Young-diagram inequalities for an SU(3) strip with four sites, one triangle and one pentagon per cell

For each n ∈ ℤ, the sites aₙ, bₙ, cₙ and dₙ have three states (colours), P swaps two sites, and

H = Σₙ [P(aₙ, bₙ) + P(aₙ, cₙ) + P(aₙ, dₙ) + P(dₙ, aₙ₊₁) + P(bₙ, cₙ) + P(bₙ, bₙ₊₁)].

Bound the ground-state energy per cell, e, in exact rationals.

Bounds and percentage ranges are rounded outwards (lower ends down, upper ends up), but values after ≈ are rounded to the nearest. The gap and percentages come from the printed bounds.

Averaged over n, let x = ⟨P(aₙ, bₙ)⟩, y = ⟨P(aₙ, cₙ)⟩, z = ⟨P(aₙ, dₙ) + P(dₙ, aₙ₊₁)⟩/2, u = ⟨P(bₙ, cₙ)⟩ and v = ⟨P(bₙ, bₙ₊₁)⟩, so that e = x + y + 2z + u + v. A block here is two groups of sites, with one coupling inside each and one between them. The sum P(A) of all swaps in a group equals Σ(column − row) over the boxes of its Young diagram, which has at most three rows and is written by row lengths. The swaps across are P(A; B) = P(A ∪ B) − P(A) − P(B), and α⊗β → γ gives the diagrams of A, B and A ∪ B. A block's lowest level, averaged over its images under the lattice's symmetries, is a linear inequality on the means, and a linear program combines these.

Single bonds give x ≥ −1, y ≥ −1, z ≥ −1, u ≥ −1 and v ≥ −1, so e ≥ −1 − 1 − 2 − 1 − 1 = −6. Such blocks of three gain nothing in x, y, z, u and v alone.

Blocks of four sites:
- P(a₁, c₁, b₂; b₁) is least for [21]⊗[1] → [211], at −2 − 0 = −2, so x + u + v ≥ −2 (the last optimum had −3).
- P(d₁, c₂, d₂; a₂) is least for [21]⊗[1] → [211], at −2 − 0 = −2, so y + 2z ≥ −2 (was −3).
Then e = (x + u + v) + (y + 2z) ≥ −2 − 2 = −4. An optimal point is x = −5/9, y = −8/9, z = −5/9, u = −8/9, v = −5/9.

Blocks of five sites:
- P(d₁, b₂, c₂, d₂; a₂) is least for [22]⊗[1] → [221], at −2 − 0 = −2, tied with [31]⊗[1] → [311], so x + y + 2z ≥ −2 (was −23/9).
- P(b₁, a₂, c₂, b₃; b₂) is least for [22]⊗[1] → [221], at −2 − 0 = −2, tied with [31]⊗[1] → [311], so x + u + 2v ≥ −2 (was −23/9).
Then e = (1/2)(x + y + 2z) + (1/2)(x + u + 2v) + (1/2)(y + 2z) + (1/2)u ≥ −1 − 1 − 1 − 1/2 = −7/2 = −3.5. An optimal point is x = 0, y = −1/2, z = −3/4, u = −1, v = −1/2. Such blocks of six gain nothing in x, y, z, u and v alone.

Bring in the uncoupled p = ⟨P(cₙ, dₙ) + P(dₙ, cₙ₊₁)⟩/2, q = ⟨P(bₙ, dₙ) + P(dₙ, bₙ₊₁)⟩/2 and r = ⟨P(dₙ, dₙ₊₁)⟩, which must cancel in the end:
- 3P(d₁, b₂, d₂; a₂, c₂) + P(d₁, b₂, d₂) + 3P(a₂, c₂) is least for [21]⊗[11] → [221], at 3(−2 − 0 + 1) + 0 + 3×(−1) = −6, tied with [21]⊗[2] → [221] and [3]⊗[11] → [311], so 3x + 3y + 6z + 3u + 6p + 2q + r ≥ −6.
- 2P(a₁, b₁; c₁) − P(a₁, b₁) is least for [11]⊗[1] → [111], at 2(−3 + 1) − (−1) = −3, tied with [2]⊗[1] → [21], so −x + 2y + 2u ≥ −3.
- 3P(d₁, c₂, d₂; a₂) − P(d₁, c₂, d₂) is least for [21]⊗[1] → [211], at 3(−2 − 0) − 0 = −6, tied with [3]⊗[1] → [31], so 3y + 6z − 2p − r ≥ −6.
- P(d₁, a₂, a₃, d₃; d₂) is least for [22]⊗[1] → [221], at −2 − 0 = −2, tied with [31]⊗[1] → [311], so z + r ≥ −1.
- −2P(b₁, b₂; d₁) + P(b₁, b₂) is least for [11]⊗[1] → [21], at −2(0 + 1) + (−1) = −3, tied with [2]⊗[1] → [3], so v − 4q ≥ −3.
Then e = (17/43)(x + y + 2z) + (2/43)(3x + 3y + 6z + 3u + 6p + 2q + r) + (1/43)(−x + 2y + 2u) + (21/43)(x + u + 2v) + (6/43)(3y + 6z − 2p − r) + (4/43)(z + r) + (14/43)u + (1/43)(v − 4q) ≥ −34/43 − 12/43 − 3/43 − 42/43 − 36/43 − 4/43 − 14/43 − 3/43 = −148/43 ≈ −3.4419. An optimal point is x = −5/43, y = −24/43, z = −57/86, u = −1, v = −19/43, p = 59/172, q = 55/86, r = −29/86.

All two-group blocks of up to six among nine consecutive sites (ordered a₁, b₁, c₁, d₁, a₂, …), with 23 unknowns, give e ≥ −251/73 ≈ −3.4384 from 9 inequalities, a separate certificate that is not printed. The uncoupled p, q and r were picked with hindsight, by trying subsets of the means in this program's certificate.

From above, take products of antisymmetrized blocks. A swap is −1 inside one, and between blocks its mean is the chance of equal colours. Periods of 1, 2 and 3 cells were searched.
- Single sites, repeated every two cells: give colour 1 to a₁, a₂, colour 2 to b₁, d₁, c₂, d₂ and colour 3 to c₁, b₂. Then x = 0, y = 0, z = 0, u = 0 and v = 0, so e ≤ 0.
- Pairs, repeated every three cells: antisymmetrize b₁c₁ in colours {1, 2}, d₁a₂ in colours {1, 2}, b₂c₂ in colours {1, 3}, a₃d₃ in colours {1, 2} and b₃c₃ in colours {2, 3}; give colour 3 to a₁, d₂. Then x = (0 + 2×1/4)/3 = 1/6, y = (0 + 2×1/4)/3 = 1/6, z = (−2×1 + 4×0)/6 = −1/3, u = −1 and v = 1/4, so e ≤ −13/12 ≈ −1.0833.
- Up to three sites, repeated every cell: antisymmetrize a₁b₁c₁ in a singlet; give colour 1 to d₁. Then x = −1, y = −1, z = 1/3, u = −1 and v = 1/3, so e ≤ −2.

Numerically, weighted clusters of 9 sites certify e ≥ −3.159 (0.5 s for the best cluster tried), and a matrix-product state of bond dimension 32 certifies e ≤ −2.808 (4 s). The gap between the rational bounds −251/73 (from all two-group blocks) and −2 is 1.44, about 30% of the best upper bound's depth below the infinite-temperature energy of 2. By the numerical bounds, the rational lower bound's own error is 19 to 44% of that gap.

The matrix-product state has x = −0.720, y = −0.705, z = −0.235, u = −0.893, v = −0.019, p = 0.575, q = 0.414 and r = 0.903 (uncertified).

With coupling J on the v bonds, e = x + y + 2z + u + Jv. Leaving out the uncoupled pairs, the inequalities above give:

J | optimal x, y, z, u, v | e ≥
0 to 2 | 0, −1/2, −3/4, −1, −1/2 | −3 − (1/2)J
2 to 4 | 0, −1, −1/2, 0, −1 | −2 − J